One electron in He₄H⁸⁺, with neighbouring nuclei 1.2 bohr apart

Nuclei of charges 1, 2, 2, 2 and 2 are fixed with the last four 1.2 bohr from the first, along ±x and ±y. In atomic units and in the continuum, an electron has h = −∇²/2 − Σ Zₖ/rₖ. Bound its lowest level E.

Final and intermediate bounds are rounded outwards (lower ones down, upper ones up), with their coefficients and those of P rounded in the safe direction and distances between nuclei down. Gaps come from the printed bounds.

1. The united atom. With kinetic shares 1/9, 2/9, 2/9, 2/9, 2/9, h is an average of atoms of charge 9, so E ≥ −9²/2 = −40.5.

2. One function on each nucleus. With K = (κ² − ∇²)/2, each 1/rₖ is K/κ on e^(−κrₖ) and at most K/(2κ) on its K-orthogonal complement (Coulomb Sturmians). In K's inner product their normalized overlap is S = (1 + κd)e^(−κd) at distance d. So h's nth level is at least −κ²/2 if Σ Zₖ + λₙ ≤ 2κ, where λₙ is the nth largest eigenvalue of SₖₗZₗ.
At κ = 5.51, S is at most 0.0103 (d = 1.2), 0.0009 (d = 1.2√2) and 0.0001 (d = 2.4), and λ₁ is at most the largest row sum with the weights 0.081, 1, 1, 1, 1:
nucleus 1: 1 + (8·0.0103)/0.081 ≤ 2.018
nuclei 2, 3, 4 and 5: 2 + 0.081·0.0103 + 4·0.0009 + 2·0.0001 ≤ 2.005
As 9 + 2.018 ≤ 2·5.51, E ≥ −5.51²/2 ≥ −15.181.

3. Sharing between pairs of nuclei. Take a charge 1/4 from each end of 1–2, 1–3, 1–4, 1–5 and a charge 7/4 from each end of 2–3, 4–5, and share the kinetic energy in proportion to charge. That makes h an average of diatomics h′ with charges 9/2 and 9/2. Let R be a diatomic's length, and r₁ and r₂ the distances to its ends. Put ξ = (r₁ + r₂)/R, η = (r₂ − r₁)/R, x = η² and ψ = (ξ + c)^σ·e^(−pξ)P(x), with σ = 9R/(2p) − 1. Then h′ψ/ψ + 2p²/R² = (GP/P − f)/(2r₁r₂), where y = 1/(ξ + c),
f = σ[2pc + σ + 1 − 2(p(c² − 1) + cσ)y + (σ − 1)(c² − 1)y²] and GP = (1 − x)(p²P − 2P′ − 4xP″) + 4xP′.
By Barta's inequality, P > 0 and GP ≥ P·max f prove that h′ is at least −2p²/R². P comes from the power series, and a polynomial is nonnegative on [0, 1] if its coefficients' running sums are.
R = 1.2, p = 3.22: σ = 10.8/6.44 − 1 ≈ 0.67702, and c = 0.9 gives f ≤ 5.060 + 0.004y + 0.042y² ≤ 5.074 for 0 < y ≤ 1/1.9. P = 1 + 2.647x + 1.627x² + 0.457x³ has GP − 5.074P = 0.0004 + 0.0038768x − 0.001166x² + 4.744154x³ − 4.7383588x⁴, with running sums 0.0004, 0.0042768, 0.0031108, 4.7472648, 0.008906. So h′ ≥ −2·3.22²/1.2² ≥ −14.401.
R = 2.4, p = 5.89: σ = 21.6/11.78 − 1 ≈ 0.83362, and c = 0.93 gives f ≤ 10.662 + 0.035y + 0.019y² ≤ 10.686 for 0 < y ≤ 1/1.93. P = 1 + 12x + 27.11x² + 25.89x³ + 13.72x⁴ + 4.657x⁵ + 1.122x⁶ has GP − 10.686P = 0.0061 + 0.0611x + 0.000171x² + 0.075098x³ − 0.104777x⁴ − 0.0132043x⁵ + 40.4057345x⁶ − 38.9245362x⁷, with running sums 0.0061, 0.0672, 0.067371, 0.142469, 0.037692, 0.0244877, 40.4302222, 1.505686. So h′ ≥ −2·5.89²/2.4² ≥ −12.046.
Hence E ≥ −(2/9)·14.401 − (7/9)·12.046 = −9427/750 ≥ −12.570.

4. A ball around each nucleus. For any vector field F, −∇² ≥ div F − F². Take F outward, of size Z(1 − x²) with x = r/a, in disjoint balls of radius a, and zero outside. In a ball that leaves the potential −W, with W ≤ Z²(1 − x²)²/2 + 2Zx/a + Σ Zₖ/(dₖ − ax), summed over the other nuclei at distances dₖ. That sum is convex, so it lies below its chord. The resulting quartic is convex for x ≥ 0.6, and below that x² − x⁴/2 ≥ 0.82x². Outside the balls the attraction is harmonic, so it peaks on a surface, where it's below W. Hence E ≥ −max W.
Nucleus 1, a = 0.42: the chord runs from 8/1.2 ≤ 6.667 to 8/0.78 ≤ 10.26, so
W ≤ 7.167 + 8.355x − x² + x⁴/2 ≤ max(7.167 + 0.6·8.355 − 0.36·0.82, 15.022) = 15.022.
Nuclei 2, 3, 4 and 5, a = 0.78: the chord runs from 1/1.2 + 4/1.697 + 2/2.4 ≤ 4.024 to 1/0.42 + 4/0.917 + 2/1.62 ≤ 7.978, so
W ≤ 6.024 + 9.083x − 4x² + 2x⁴ ≤ max(6.024 + 0.6·9.083 − 0.36·3.28, 13.107) = 13.107.
So E ≥ −15.022.

5. A trial state. Put (3 + 3s + s²)e^(−s) at nucleus 1, with s = 3r. Its kinetic energy is (3/22)·3², and its potential is 3·v(s), with v = 1/s − (1/s + 148/99 + 98s/99 + 4s²/11 + 2s³/27 + 2s⁴/297)e^(−2s).
Charge 1 at the centre: v = 50/99.
Charge 8 at distance 1.2: s = 3.6 and v ≥ 0.26685.
So E ≤ (3/22)·3² − 3·(50/99 + 8·0.26685) ≤ −6.692.

Result: −12.570 ≤ E ≤ −6.692. Relative to the trial state's total binding, 6.692, the gaps are 505% (united atom), 127% (Sturmians), 87.8% (pairs of nuclei) and 124% (balls). A Gaussian basis gives −7.041 (uncertified), 5.529 above the lower bound and 0.349 below the upper. The nuclei repel by 8/1.2 + 16/(1.2√2) + 8/2.4 ≥ 19.428, so the total is at least 6.858, above the −2 of separated nuclei.

Second case. Nuclei of charges 1, 2, 2, 2 and 2 are fixed with the last four 1.65 bohr from the first, along ±x and ±y.

1. The united atom. As in the last case.

2. One function on each nucleus.
At κ = 5.51, S is at most 0.0012 (d = 1.65), 0.0001 (d = 1.65√2) and 0.0001 (d = 3.3), and λ₁ is at most the largest row sum with the weights 0.01, 1, 1, 1, 1:
nucleus 1: 1 + (8·0.0012)/0.01 = 1.96
nuclei 2, 3, 4 and 5: 2 + 0.01·0.0012 + 4·0.0001 + 2·0.0001 ≤ 2.001
As 9 + 2.001 ≤ 2·5.51, E ≥ −5.51²/2 ≥ −15.181.

3. A ball around each nucleus.
Nucleus 1, a = 0.5775: the chord runs from 8/1.65 ≤ 4.849 to 8/1.0725 ≤ 7.460, so
W ≤ 5.349 + 6.075x − x² + x⁴/2 ≤ max(5.349 + 0.6·6.075 − 0.36·0.82, 10.924) = 10.924.
Nuclei 2, 3, 4 and 5, a = 1.0725: the chord runs from 1/1.65 + 4/2.333 + 2/3.3 ≤ 2.927 to 1/0.5775 + 4/1.2605 + 2/2.2275 ≤ 5.803, so
W ≤ 4.927 + 6.606x − 4x² + 2x⁴ ≤ max(4.927 + 0.6·6.606 − 0.36·3.28, 9.533) = 9.533.
So E ≥ −10.924.

4. A trial state. Put (1 + s)e^(−s) at nucleus 1, with s = 2r. Its kinetic energy is (3/14)·2², and its potential is 2·v(s), with v = 1/s − (1/s + 19/14 + 5s/7 + s²/7)e^(−2s).
Charge 1 at the centre: v = 9/14.
Charge 8 at distance 1.65: s = 3.3 and v ≥ 0.29544.
So E ≤ (3/14)·2² − 2·(9/14 + 8·0.29544) ≤ −5.155.

Result: −10.924 ≤ E ≤ −5.155. Relative to the trial state's total binding, 5.155, the gaps are 686% (united atom), 194% (Sturmians) and 112% (balls). A Gaussian basis gives −5.494 (uncertified). The nuclei repel by 8/1.65 + 16/(1.65√2) + 8/3.3 ≥ 14.129, so the total is at least 3.205, above the −2 of separated nuclei.

Third case. Nuclei of charges 1, 2, 2, 2 and 2 are fixed with the last four 2 bohr from the first, along ±x and ±y.

1. The united atom. As in the last case.

2. One function on each nucleus.
At κ = 5.51, S is at most 0.0002 (d = 2), 0.0001 (d = 2√2) and 0.0001 (d = 4), and λ₁ is at most the largest row sum with the weights 0.01, 1, 1, 1, 1:
nucleus 1: 1 + (8·0.0002)/0.01 = 1.16
nuclei 2, 3, 4 and 5: 2 + 0.01·0.0002 + 4·0.0001 + 2·0.0001 ≤ 2.001
As 9 + 2.001 ≤ 2·5.51, E ≥ −5.51²/2 ≥ −15.181.

3. A ball around each nucleus.
Nucleus 1, a = 0.7: the chord runs from 8/2 = 4 to 8/1.3 ≤ 6.154, so
W ≤ 4.5 + 5.012x − x² + x⁴/2 ≤ max(4.5 + 0.6·5.012 − 0.36·0.82, 9.012) = 9.012.
Nuclei 2, 3, 4 and 5, a = 1.3: the chord runs from 1/2 + 4/2.828 + 2/4 ≤ 2.415 to 1/0.7 + 4/1.528 + 2/2.7 ≤ 4.788, so
W ≤ 4.415 + 5.450x − 4x² + 2x⁴ ≤ max(4.415 + 0.6·5.450 − 0.36·3.28, 7.865) = 7.865.
So E ≥ −9.012.

4. A trial state. Put e^(−s) at nucleus 2, with s = 2r. Its kinetic energy is (1/2)·2², and its potential is 2·v(s), with v = 1/s − (1/s + 1)e^(−2s).
Charge 2 at the centre: v = 1.
Charge 1 at distance 2: s = 4 and v ≥ 0.24958.
Charge 4 at distance 2√2: s ≤ 5.6569 and v ≥ 0.17676.
Charge 2 at distance 4: s = 8 and v ≥ 0.12499.
So E ≤ (1/2)·2² − 2·(2 + 0.24958 + 4·0.17676 + 2·0.12499) ≤ −4.413.

Result: −9.012 ≤ E ≤ −4.413. Relative to the trial state's total binding, 4.413, the gaps are 818% (united atom), 244% (Sturmians) and 104% (balls). A Gaussian basis gives −4.743 (uncertified). The nuclei repel by 8/2 + 16/(2√2) + 8/4 ≥ 11.656, so the total is at least 2.644, above the −2 of separated nuclei.